Weighted clusters for the spin-1/2 Heisenberg model on the anisotropic kagome lattice, J = (1, 0.8)

Spins 1/2 sit on the infinite anisotropic kagome lattice. Its 2D cell has three sites (A, B1, B2), and B1(0,1) is B1 shifted by (0,1) cells. Each cell's six bonds form two symmetry classes:
class 1, J₁ = 1: A–B1, A–B1(0,1), A–B2, A–B2(−1,1) (making a connected net)
class 2, J₂ = 0.8: B1–B2, B1–B2(−1,0) (making chains)
H = Σ J Sᵢ·Sⱼ counts each bond once, with ħ = 1. Bound the ground-state energy per site, e.

Bounds are rounded outwards (lower ones down, upper ones up). Unless stated otherwise, gaps and percentages come from the printed numbers.

Let c₁, c₂ be the means of ⟨S·S⟩ over each class. Then e = (4/3)c₁ + (8/15)c₂. Adding angular momenta shows 4c₁ ≥ −3/2 on a four-arm star (A, B1, B2, B1(0,1), B2(−1,1)) and 2c₁ + c₂ ≥ −3/4 on a triangle (A, B1, B2). Multiplying by 1/15 and 8/15 and summing gives e ≥ −0.5000.

Any state bounds e from above. These repeat a unit along the given cell vectors, perhaps with commuting or disjoint gates on top, so that interval arithmetic can evaluate them on the infinite lattice.
optimized unit | repeated by | e ≤
three unentangled spins | (1,0) (0,1) | −0.2375 + 10⁻⁶
three spins with 6 commuting gates exp(−iθSᶻSᶻ), one a bond, in local axes | (1,0) (0,1) | −0.3608
one 15-site cluster | (2,−3) (1,1) | −0.3687
two 12-site clusters joined by three 4-site and one 3-site gate | (2,0) (2,−4) | −0.3955

For Anderson's cluster bound, spread one cell's total couplings, 4 for c₁ and 1.6 for c₂, over the matching terms in a cluster, to make an operator W. Averaged over its symmetry copies, ⟨W⟩ = 3e in the ground state, so e ≥ λ/3 for its lowest eigenvalue λ. The weights can be tuned, and other terms added with weights that cancel over equivalent places, since neither changes that average. These are six of 49 clusters tried with tuned weights, each the best trade-off of bound and simplicity in its size range, except IV, picked as a weaker contrast:
I, A with its four neighbours: A, B1, B2, B1(0,1), B2(−1,1)
II, a class-1 bond with its five neighbours and one further site: A, B1, B2, B2(−1,1), B1(0,1), B2(−1,0), A(0,−1), A(1,−1)
III, a triangle with its six neighbours and two further sites: A, B1, B2, A(0,−1), A(1,−1), B1(1,0), B2(−1,0), B1(0,1), B2(−1,1), A(0,1), A(−1,1)
IV, A with its four neighbours and six further sites: A, B1, B2, B1(0,1), B2(−1,1), B1(1,0), B2(−1,0), B2(0,1), B1(−1,1), A(1,0), A(−1,0)
V, B1 with its four neighbours and eight further sites: B1, A, A(0,−1), B2, B2(−1,0), B2(0,−1), B2(−1,1), B1(0,1), B1(0,−1), A(−1,0), A(1,−1), B1(1,0), B1(−1,0)
VI, a hexagon with its six neighbours and four further sites: A, B2, B1(1,0), A(1,0), B2(0,1), B1(0,1), A(0,1), A(1,−1), B1, B2(1,0), B1(1,1), B2(−1,1), B1(1,−1), B1(0,2), B2(1,−1), B2(−1,2)

The table has certified lower bounds on e, with the number of free weights in brackets. The gap is from a row's best bound to the best trial state's energy, relative to that energy's magnitude, 0.3955.
cluster | sites | bonds by class | equal weights | tuned weights | added pair terms | added four-site terms | gap | seconds
I | 5 | 4+2 | −0.4667 | none free | none free | none free | 18% | <0.1
II | 8 | 7+3 | −0.5623 | −0.4490 (8) | −0.4471 (15) | −0.4439 (72) | 12% | 0.4
III | 11 | 10+4 | −0.5491 | −0.4444 (6) | −0.4429 (13) | −0.4395 (110) | 11% | 6
IV | 11 | 8+6 | −0.6760 | −0.4649 (2) | −0.4647 (4) | −0.4643 (12) | 17% | 0.7
V | 13 | 12+6 | −0.4811 | −0.4370 (7) | −0.4353 (21) | not run | 10% | 3
VI | 16 | 16+8 | −0.4543 | −0.4331 (5) | −0.4311 (14) | not run | 9.0% | 26
On VI, tuned weights close 36% of the gap from −0.4543 and added pair terms 3.4%. The 8 sites of II beat the 11 of IV by 0.0204.

Number the sites of VI from 1 to 16. Each row's terms share its weight evenly.
for | terms | equal weight | mean in a ground state of that W | tuned weight
c₁ | 1–2, 1–6, 3–4, 4–5 | 1 | −0.093 | 1.154
c₁ | 1–9, 1–12, 4–10, 4–11 | 1 | −0.348 | 0.853
c₁ | 2–8, 3–8, 5–7, 6–7 | 1 | −0.426 | 1.412
c₁ | 7–14, 7–16, 8–13, 8–15 | 1 | 0.000 | 0.581
c₂ | 2–3, 5–6 | 0.4 | 0.108 | 0.654
c₂ | 2–9, 3–10, 5–11, 6–12 | 0.8 | −0.299 | 0.795
c₂ | 13–15, 14–16 | 0.4 | −0.750 | 0.151
Equal weights let c₁ be −0.426 on 2–8 but 0.000 on the equivalent 7–14. Tuning gives these two terms the weights 0.35 and 0.15, and both means become −0.244 in a mixture of the tuned W's lowest states. For total Sᶻ = 0, 1, 2, 3, 4, W's lowest levels are −1.2996, −1.2957, −1.2875, −1.2549, −1.1527, and no other sector goes below the least of them. With these rounded weights, interval Cholesky factorization proves W ≥ −1.2996, so e ≥ −0.4332. The table's −0.4331 comes from a separate certificate, with the weights tuned to seven decimals.

That optimum still tells apart operators that the lattice makes equivalent. Added terms equalize the sets (a), (b) and (c) in turn, each the best of up to four tried, using four of the nine further free weights.
set | added terms | mean just before its turn | weight
(a) | S·S on 2–6, 3–5 | 0.034 | −0.017
(a) | S·S on 2–13, 3–15, 5–14, 6–16 | 0.039 | 0.076
(a) | S·S on 9–12, 10–11 | −0.098 | −0.059
(b) | S·S on 2–12, 3–11, 5–10, 6–9 | 0.015 | −0.087
(b) | S·S on 2–15, 3–13, 5–16, 6–14 | 0.036 | 0.087
(c) | S·S on 2–5, 3–6 | 0.006 | 0.012
(c) | S·S on 9–13, 10–15, 11–14, 12–16 | −0.053 | −0.012
The seven earlier weights are now 1.182, 0.861, 1.391, 0.566, 0.609, 0.874, 0.117. With this rounding, W ≥ −1.2963, so e ≥ −0.4321, a gain of 0.0011. With unrounded weights, the three steps bring 52%, 38% and 10% of the gain. The table's −0.4311 comes from a separate certificate, with all 14 free weights tuned to seven decimals.

The best lower bound is the table's entry for VI with added pair terms, whose certificate isn't printed. So −0.4311 ≤ e ≤ −0.3955, which is 0.1580 to 0.1936 below the unentangled state's −0.2375. Diagonalizing 18 sites with periods (2,0) (1,−3) gives an uncertified −0.4203.
uncertified mean | optimum of cluster VI | best trial state | difference × coefficient in e
c₁ | −0.2521 | −0.2487 | 0.0045
c₂ | −0.1780 | −0.1200 | 0.0309
The last column adds up to 0.0354, which differs from cluster VI's gap of 0.0356 owing to rounding.

Retuning cluster V, without added terms, at other values of J₂ gives these bounds, beside its uncertified means:
J₂ | e ≥ | c₁ | c₂
0.2 | −0.4580 | −0.37 | 0.23
0.4 | −0.4282 | −0.37 | 0.22
0.6 | −0.4167 | −0.28 | −0.12
1 | −0.4644 | −0.23 | −0.23
1.2 | −0.4987 | −0.21 | −0.28
1.6 | −0.5848 | −0.15 | −0.36
Used as a trial state at another J₂, the original ground state has energy e + ((2/3)c₂)(J₂ − 0.8), which can't be below that row's bound. Since e ≤ −0.3955, J₂ = 1.6 gives c₂ ≥ (−0.5848 + 0.3955)/(8/15) ≥ −0.355 and J₂ = 0.4 gives c₂ ≤ (−0.4282 + 0.3955)/(−4/15) ≤ 0.123.